CO₂²¹⁺ as an isosceles triangle with an apex of 90°: a lower bound from the local energy, built term by term

An electron moves around these fixed nuclei, with positions (x, y, z) in bohr:
  1: charge 6 at (−0.234, 0, 0)
  2: charge 8 at (0.049, 0.283, 0)
  3: charge 8 at (0.049, −0.283, 0)
E is the ground-state energy. In atomic units, without the constant repulsion between the nuclei, H = −∇²/2 + V, where V is the sum over the nuclei of −(charge)/(distance from the nucleus). Write Δ for ∇².
A variational calculation with many Gaussians gives E ≈ −66.757 (computed). The task is to prove a lower bound without a basis set.

Terms that are alike share a coefficient, and are written as sums:
  Σ is over all the nuclei
  Σ_A is over nucleus 1
  Σ_B is over nuclei 2 and 3
  Σ_K is over the pairs (1, 2) and (1, 3), 0.40 apart
  Σ_L is over the pair (2, 3), 0.57 apart
  Σ_T is over the triple (1, 2, 3)
Inside a sum, a, b and d are the electron's distances from the first, second and third nucleus. So |∇a| = 1 and Δa = 2/a, and c = ∇a·∇b is the cosine of the angle between the directions to the two nuclei. Also r² = x² + y² + z².

The local energy of φ = exp(−S) is
  W = Hφ/φ = V + ΔS/2 − |∇S|²/2.
For any state ψ, integration by parts gives ⟨ψ|H − W|ψ⟩ = ∫|∇ψ − ψ∇φ/φ|²/2 ≥ 0, so E ≥ inf W (Barta's inequality). Here S must be finite inside the region. It may have cusps, but no kink across a surface, which would add a delta function to W. W is concave in the coefficients of S, so optimizing them is a convex problem with one constraint for each configuration, and only a few constraints are active. Adding a multiple of f to S changes W at the rate Δf/2 − ∇S·∇f. It can raise the best bound by at most its coefficient times the sum of these rates, weighted by the active constraints' Lagrange multipliers. Limits are for ε → 0⁺. Where W diverges, the constraint is that its leading coefficient is not negative, and the rates are those of that coefficient. The rates use the printed coefficients. Multipliers and optimized values are only computed. The multipliers add up to 1, apart from those where W diverges, and negligible ones are left out. “Proved” means that W ≥ the bound was verified for all configurations by interval arithmetic on boxes, with 1/r as a coordinate far away, and with each pole bounded through its coefficient. Proved bounds are rounded down, and the gaps and their percentages come from the bounds and E as printed.

Start with S = α Σ_A(a) + β Σ_B(a), a product of orbitals on all the nuclei. W's poles at the nuclei must not be negative, so α ≥ 6 and β ≥ 8. But far away all the ∇a are parallel, so |∇S|² tends to at least 484, and the best bound is only −242. S needs each cusp only near its own nucleus.

Each new term comes from a scan of simple ones, with additive constants sized from the variational calculation. Every candidate in turn is added, with all the coefficients roughly optimized, and one is picked by how close its bound comes to the computed E, with a penalty for a long formula. The other candidates shown are sampled afterwards, favouring those that gain, but leaving out any that beat it or nearly tie. Pairs of the candidates shown are tried too, though some may be skipped. A pair is kept only if it looks clearly better than those tried that include the term picked and have no tiny coefficient. The search also tries dropping a term that it added earlier. These tries are reported only when they are adopted.

Round 1. About 180 candidates are tried for a term γf, including these:
  f = 1/Σ(1/(1 + a)), for which, with m for the sum, ∇m = Σ((−1/(1 + a)²)∇a), Δm = Σ(2/(1 + a)³ − 2/(a(1 + a)²)) and Δf = 2|∇m|²/m³ − Δm/m².
  f = y²/(0.01 + r²)², Δf = 2/(0.01 + r²)² − 28y²/(0.01 + r²)³ + 24r²y²/(0.01 + r²)⁴.
  f = ln(0.7 Σ_A(exp(−4a)) + Σ_B(exp(−4a))).
  f = y²/(0.03 + r²)², Δf = 2/(0.03 + r²)² − 28y²/(0.03 + r²)³ + 24r²y²/(0.03 + r²)⁴.
With all the coefficients optimized again:
  f | best γ | bound
  1/Σ(1/(1 + a)) | 79 | −71.7
  y²/(0.01 + r²)² | no gain (meaning under about 1% of what is left to gain)
  ln(0.7 Σ_A(exp(−4a)) + Σ_B(exp(−4a))) | −2.6 | −69.0
  y²/(0.03 + r²)² | no gain
Keep ln(0.7 Σ_A(exp(−4a)) + Σ_B(exp(−4a))), so that S = α Σ_A(a) + β Σ_B(a) + γ ln(0.7 Σ_A(exp(−4a)) + Σ_B(exp(−4a))).
With γ = −2.66, β = −0.28 and α = −0.3, E ≥ −69.1 is proved, which leaves a gap of 2.3 to the computed E.
At the optimum, the active constraints are:
  (1) (0.06, 0.261, 0.094), 0.097 from nucleus 2: multiplier 0.53
  (2) (−0.231, 0, 0.133), 0.13 from nucleus 1: multiplier 0.47

Round 2. About 170 candidates are tried for a term δf, including these:
  f = Σ_K(ln(a² + b²)), Δf = Σ_K(12/(a² + b²) − 4a²/(a² + b²)² − 4b²/(a² + b²)² − 8abc/(a² + b²)²).
  f = ln(Σ(exp(−15a))), for which, with m for the sum, ∇m = Σ((−15 exp(−15a))∇a), Δm = Σ((225 − 30/a) exp(−15a)) and Δf = Δm/m − |∇m|²/m².
  f = Σ_L(1/(0.1 + ab)), Δf = Σ_L(−2a/(b(0.1 + ab)²) − 2b/(a(0.1 + ab)²) − 2c/(0.1 + ab)² + 2a²/(0.1 + ab)³ + 2b²/(0.1 + ab)³ + 4abc/(0.1 + ab)³).
  f = Σ_L(1/(0.03 + ab)), Δf = Σ_L(−2a/(b(0.03 + ab)²) − 2b/(a(0.03 + ab)²) − 2c/(0.03 + ab)² + 2a²/(0.03 + ab)³ + 2b²/(0.03 + ab)³ + 4abc/(0.03 + ab)³).
  f = Σ_K(ln(0.03 + ab)), Δf = Σ_K(2a/(b(0.03 + ab)) + 2b/(a(0.03 + ab)) + 2c/(0.03 + ab) − a²/(0.03 + ab)² − b²/(0.03 + ab)² − 2abc/(0.03 + ab)²).
  f = Σ_K(ln(a + b)), Δf = Σ_K(2/(a(a + b)) + 2/(b(a + b)) − 2(1 + c)/(a + b)²).
  f = x²/(0.1 + r²), Δf = 2/(0.1 + r²) − 14x²/(0.1 + r²)² + 8r²x²/(0.1 + r²)³.
With all the coefficients optimized again:
  f | rates at (1), (2) | weighted sum | best δ | bound
  Σ_K(ln(a² + b²)) | −4.4, −16 | −9.9 | −0.046 | −68.70
  ln(Σ(exp(−15a))) | −37, −8.1 | −23 | −0.029 | −68.49
  Σ_L(1/(0.1 + ab)) | 24, 35 | 29 | 0.0059 | −68.90
  Σ_L(1/(0.03 + ab)) | 320, 75 | 200 | 0.00040 | −68.95
  Σ_K(ln(0.03 + ab)) | −6.9, −20 | −13 | −0.027 | −68.70
  Σ_K(ln(a + b)) | −3.0, −11 | −6.8 | −0.11 | −68.43
  x²/(0.1 + r²) | 3.9, −6.0 | −0.75 | no gain
Keep Σ_K(ln(a + b)), so that S = α Σ_A(a) + β Σ_B(a) + γ ln(0.7 Σ_A(exp(−4a)) + Σ_B(exp(−4a))) + δ Σ_K(ln(a + b)).
With δ = −0.1, γ = −2.7, β = −0.12 and α = 0, E ≥ −68.49 is proved, which leaves a gap of 1.7.
At the optimum, the active constraints are:
  (1) (0.052, 0.296, 0.119), 0.12 from nucleus 2: multiplier 0.74
  (2) (−0.12, 0, 0), 0.11 from nucleus 1: multiplier 0.26

Round 3. About 170 candidates are tried for a term ηf, including these:
  f = Σ_T(abd/(a + b + d)³).
  f = x²/(0.03 + r²)², Δf = 2/(0.03 + r²)² − 28x²/(0.03 + r²)³ + 24r²x²/(0.03 + r²)⁴.
  f = Σ_L(ln(a² + b²)), Δf = Σ_L(12/(a² + b²) − 4a²/(a² + b²)² − 4b²/(a² + b²)² − 8abc/(a² + b²)²).
  f = ln(2 Σ_A(exp(−15a)) + Σ_B(exp(−15a))).
  f = ln(1.5 Σ_A(exp(−10a)) + Σ_B(exp(−10a))).
  f = x²y²/(0.03 + r²)³, Δf = 2x²/(0.03 + r²)³ + 2y²/(0.03 + r²)³ − 66x²y²/(0.03 + r²)⁴ + 48r²x²y²/(0.03 + r²)⁵.
With all the coefficients optimized again:
  f | rates at (1), (2) | weighted sum | best η | bound
  Σ_T(abd/(a + b + d)³) | −0.31, −0.094 | −0.25 | −1.1 | −68.28
  x²/(0.03 + r²)² | 52, −1100 | −250 | −0.00097 | −68.25
  Σ_L(ln(a² + b²)) | −9.30, 28.3 | 0.48 | no gain
  ln(2 Σ_A(exp(−15a)) + Σ_B(exp(−15a))) | 5.2, −91 | −20 | −0.023 | −67.96
  ln(1.5 Σ_A(exp(−10a)) + Σ_B(exp(−10a))) | 7.2, −48 | −7.2 | −0.085 | −68.02
  x²y²/(0.03 + r²)³ | 29, 160 | 63 | 0.0047 | −68.18
Keep ln(2 Σ_A(exp(−15a)) + Σ_B(exp(−15a))), so that S = α Σ_A(a) + β Σ_B(a) + γ ln(0.7 Σ_A(exp(−4a)) + Σ_B(exp(−4a))) + δ Σ_K(ln(a + b)) + η ln(2 Σ_A(exp(−15a)) + Σ_B(exp(−15a))).
With η = −0.023, δ = −0.15, γ = −2.54, β = 0.04 and α = 0.22, E ≥ −67.98 is proved, which leaves a gap of 1.2.
At the optimum, the active constraints are:
  (1) (0.044, 0.313, 0.121), 0.12 from nucleus 2: multiplier 0.66
  (2) (−0.04, 0.12, 0), 0.19 from nucleus 2: multiplier 0.18
  (3) (−0.01, 0.26, 0), 0.063 from nucleus 2: multiplier 0.08
  (4) (−0.1, 0, 0), 0.13 from nucleus 1: multiplier 0.08

Round 4. About 160 candidates are tried for a term ζf, including these:
  f = Σ_K(a/(0.5 + b)), Δf = Σ_K(2/(a(0.5 + b)) − 2a/(b(0.5 + b)²) − 2c/(0.5 + b)² + 2a/(0.5 + b)³).
  f = ln(Σ(a)), for which, with m for the sum, ∇m = Σ((1)∇a), Δm = Σ(2/a) and Δf = Δm/m − |∇m|²/m².
  f = ln(Σ(1/(1 + a)⁴)), for which, with m for the sum, ∇m = Σ((−4/(1 + a)⁵)∇a), Δm = Σ(20/(1 + a)⁶ − 8/(a(1 + a)⁵)) and Δf = Δm/m − |∇m|²/m².
  f = 1/Σ(1/(0.1 + a)), for which, with m for the sum, ∇m = Σ((−1/(0.1 + a)²)∇a), Δm = Σ(2/(0.1 + a)³ − 2/(a(0.1 + a)²)) and Δf = 2|∇m|²/m³ − Δm/m².
The rates are left out, because not all their weighted sums are reliable.
With all the coefficients optimized again:
  f | best ζ | bound
  Σ_K(a/(0.5 + b)) | 0.25 | −67.67
  ln(Σ(a)) | no gain
  ln(Σ(1/(1 + a)⁴)) | 0.35 | −67.60
  1/Σ(1/(0.1 + a)) | −1.1 | −67.66
Keep ln(Σ(1/(1 + a)⁴)), so that S = α Σ_A(a) + β Σ_B(a) + γ ln(0.7 Σ_A(exp(−4a)) + Σ_B(exp(−4a))) + δ Σ_K(ln(a + b)) + η ln(2 Σ_A(exp(−15a)) + Σ_B(exp(−15a))) + ζ ln(Σ(1/(1 + a)⁴)).
With ζ = 0.36, η = −0.024, δ = −0.099, γ = −2.79, β = −0.02 and α = 0.15, E ≥ −67.63 is proved, which leaves a gap of 0.87.
At the optimum, the active constraints are:
  (1) (0.03, 0.29, 0.11), 0.11 from nucleus 2: multiplier 0.76
  (2) (−0.04, 0.11, 0), 0.19 from nucleus 2: multiplier 0.17
  (3) (0.2/ε, 1/ε, 0.1/ε), far away: multiplier 0.03
  (4) (0, 0.27, 0), 0.051 from nucleus 2: multiplier 0.02
  (5) (−0.1, 0, 0), 0.13 from nucleus 1: multiplier 0.02

Round 5. About 150 candidates are tried for a term κf, including these:
  f = Σ_K((a − b)⁴), Δf = Σ_K(8(a − b)³/a − 8(a − b)³/b + 24(1 − c)(a − b)²).
  f = x²y²/(0.03 + r²)², Δf = 2x²/(0.03 + r²)² + 2y²/(0.03 + r²)² − 44x²y²/(0.03 + r²)³ + 24r²x²y²/(0.03 + r²)⁴.
  f = Σ_K(ab/(0.5 + a + b)), Δf = Σ_K(2a/(b(0.5 + a + b)) + 2b/(a(0.5 + a + b)) + 2c/(0.5 + a + b) − 2a(2 + c)/(0.5 + a + b)² − 2b(2 + c)/(0.5 + a + b)² + 4ab(1 + c)/(0.5 + a + b)³).
  f = Σ_K(ab/(0.2 + a + b)), Δf = Σ_K(2a/(b(0.2 + a + b)) + 2b/(a(0.2 + a + b)) + 2c/(0.2 + a + b) − 2a(2 + c)/(0.2 + a + b)² − 2b(2 + c)/(0.2 + a + b)² + 4ab(1 + c)/(0.2 + a + b)³).
  f = Σ_L(1/(a + b)), Δf = Σ_L(−2/(a(a + b)²) − 2/(b(a + b)²) + 4(1 + c)/(a + b)³).
With all the coefficients optimized again:
  f | rates at (1), (2), (3), (4), (5) | weighted sum | best κ | bound
  Σ_K((a − b)⁴) | 0.71, 0.26, 0, 1.3, 1.1 | 0.63 | 0.24 | −67.47
  x²y²/(0.03 + r²)² | 5.1, 3.0, 0, 6.9, 6.2 | 4.6 | 0.043 | −67.44
  Σ_K(ab/(0.5 + a + b)) | −0.77, 2.3, −12, 6.5, 2.7 | −0.37 | −0.36 | −67.51
  Σ_K(ab/(0.2 + a + b)) | −1.1, 2.4, −12, 8.4, 3.1 | −0.56 | −0.19 | −67.52
  Σ_L(1/(a + b)) | 10, −19, 0, −33, −16 | 3.4 | 0.014 | −67.56
Keep x²y²/(0.03 + r²)², so that S = α Σ_A(a) + β Σ_B(a) + γ ln(0.7 Σ_A(exp(−4a)) + Σ_B(exp(−4a))) + δ Σ_K(ln(a + b)) + η ln(2 Σ_A(exp(−15a)) + Σ_B(exp(−15a))) + ζ ln(Σ(1/(1 + a)⁴)) + κx²y²/(0.03 + r²)².
With κ = 0.04, ζ = 0.38, η = −0.022, δ = −0.088, γ = −2.81, β = −0.015 and α = 0.07, E ≥ −67.47 is proved, which leaves a gap of 0.71.

So far, S = 0.07 Σ_A(a) − 0.015 Σ_B(a) − 2.81 ln(0.7 Σ_A(exp(−4a)) + Σ_B(exp(−4a))) − 0.088 Σ_K(ln(a + b)) − 0.022 ln(2 Σ_A(exp(−15a)) + Σ_B(exp(−15a))) + 0.38 ln(Σ(1/(1 + a)⁴)) + 0.04x²y²/(0.03 + r²)²
gives E ≥ −67.47. The gap is 1.1% of the binding energy, −E.

The search went further. Those steps are left out, as each gained little or was not proved, but they did lead to a better bound. The best one proved is E ≥ −67.38, which leaves a gap of 0.62, and comes from
  S = 0.08 Σ_A(a) + 0.05 Σ_B(a) − 2.76 ln(0.7 Σ_A(exp(−4a)) + Σ_B(exp(−4a))) − 0.11 Σ_K(ln(a + b)) − 0.024 ln(2 Σ_A(exp(−15a)) + Σ_B(exp(−15a))) + 0.33 ln(Σ(1/(1 + a)⁴)) + 0.04x²y²/(0.03 + r²)² + 0.0015x/(0.1 + r²)².